Ground-state energy in 6 dimensions of matter with the Yukawa repulsion exp(−10r)/r

Identical classical particles lie in 6 dimensions at mean density 1, with the pair energy v(r) = exp(−10r)/r. Bound e₀, the infimum of the energy per particle e over all periodic configurations, with any cell and any number of particles in it.

Bounds are rounded outwards (lower ones down, upper ones up). Gaps come from the printed bounds, and shares of the slack are rounded so that they add up.

The potential is a mixture of Gaussians, v = ∫ exp(−τr²) dμ with dμ = exp(−25/τ) dτ/√(πτ). Each is positive and has a positive transform, so it contributes at least the larger of 0 and [(π/τ)³ − 1]/2. So split v at τ = π into the narrow part s and the wide part w, with ŵ(k) = ∫₀^π (π/τ)³ exp(−π²k²/τ) dμ. Poisson summation gives
e = b + ½ Σ n s(r) + ½ Σ m ŵ(k),
where n is the mean number of partners at distance r, m ≥ 0 is the Bragg intensity at |k| > 0 (1 for each reciprocal vector of a lattice), and transforms use exp(−2πik·x). Both sums are nonnegative, as in Onsager's argument, so e₀ ≥ b = [ŵ(0) − w(0)]/2 ≈ (0.000052757 − 0.000037538)/2, which rounds down to 0.000007609.

The lowest six of 8 crystals, with both sums taken over all shells and their tails bounded:
crystal | first two r (n) | ½ Σ n s | first two k (m) | ½ Σ m ŵ | e, at most
E₆ | 1.29 (72), 1.825 (270) | 0.00005684 | 1.265 (54), 1.55 (72) | 0.00000581 | 0.00007026
E₆* | 1.265 (54), 1.55 (72) | 0.00005933 | 1.29 (72), 1.825 (270) | 0.00000579 | 0.00007273
D₆⁺ | 1.225 (32), 1.414 (60) | 0.000064865 | 1.225 (32), 1.414 (60) | 0.000006025 | 0.00007850
D₆ | 1.26 (60), 1.782 (252) | 0.0000676320 | 1.122 (12), 1.375 (64) | 0.0000064493 | 0.00008170
D₆* | 1.122 (12), 1.375 (64) | 0.00008494 | 1.26 (60), 1.782 (252) | 0.00000633 | 0.00009888
A₆ | 1.203 (42), 1.701 (210) | 0.000092154 | 1.089 (14), 1.406 (42) | 0.000007495 | 0.00010726

The sums can't both be small. For any radial Schwartz function g, Σ n g(r) − Σ m ĝ(k) = ĝ(0) − g(0), so g ≤ s and ĝ ≥ −ŵ give Cohn and Kumar's bound e₀ ≥ b + [ĝ(0) − g(0)]/2. One shell, the same in r and k, satisfies this identity for every cubic in x = πr² times e⁻ˣ if 2x² − 15x + 20 = 0 and n = m = eˣ/((2/3)x − 1). The larger root is x = 5.766, so r = 1.3547 and n = 112.22. A cubic can thus gain at most (112.22/2)(7.4159×10⁻⁷ + 8.8948×10⁻⁸), which rounds up to 4.67×10⁻⁵. With x = πr² and y = πk², the transform takes x, x², x³ times e⁻ˣ to 3 − y, 12 − 8y + y², 60 − 60y + 15y² − y³ times e⁻ʸ. So
g = (0.000121 + (1.87×10⁻⁵)x + (2.11×10⁻⁵)x² − (3.64×10⁻⁶)x³) e⁻ˣ has
ĝ = (0.0002119 + (3.09×10⁻⁵)y − (3.35×10⁻⁵)y² + (3.64×10⁻⁶)y³) e⁻ʸ.
Interval arithmetic proves both inequalities for this pair, which gains 4.545×10⁻⁵: e₀ ≥ 0.000053.

Optimized polynomials, verified in the same way. Gaps are relative to the upper bound. The shells (uncertified) are the first with a weight over 0.001 in the relaxed optimum, the cheapest n, m ≥ 0 that obey Poisson's formula to that degree. No configuration need have them.
degree | r (n) | k (m) | lower bound | gap | seconds
3 | 1.355 (112) | 1.355 (112) | 0.0000542 | 23% | 0.1
7 | 1.321 (89), 2 (670) | 1.321 (89), 2 (670) | 0.00006205 | 12% | 0.2
11 | 1.316 (86.1), 1.957 (518) | 1.316 (86.1), 1.957 (518) | 0.00006314 | 10% | 0.2
19 | 1.315 (85.3), 1.943 (470) | 1.315 (85.3), 1.943 (470) | 0.00006344 | 9.7% | 0.3
31 | 1.315 (85.3), 1.942 (467) | 1.315 (85.3), 1.942 (467) | 0.00006346 | 9.7% | 0.5
So 0.00006346 ≤ e₀ ≤ 0.00007026.

On the E₆ crystal, the slack n (s − g)/2 or m (ŵ + ĝ)/2 of the last g is shared as 9.9% at r = 1.29, 15.2% at r = 1.825, 3.1% at r = 2.235, 16.6% at k = 1.265, 50.7% at k = 1.55, 1.6% at k = 2.001 and 2.9% farther out.

With the g of degree 31, Σ n (s − g) is at most twice the gap of 6.80×10⁻⁶ in any configuration at least as good as the best crystal here. For r ≤ 1.05, s − g ≥ 1.3×10⁻⁵, so a particle averages at most 1.1 partners there, where an ideal gas has 6.9.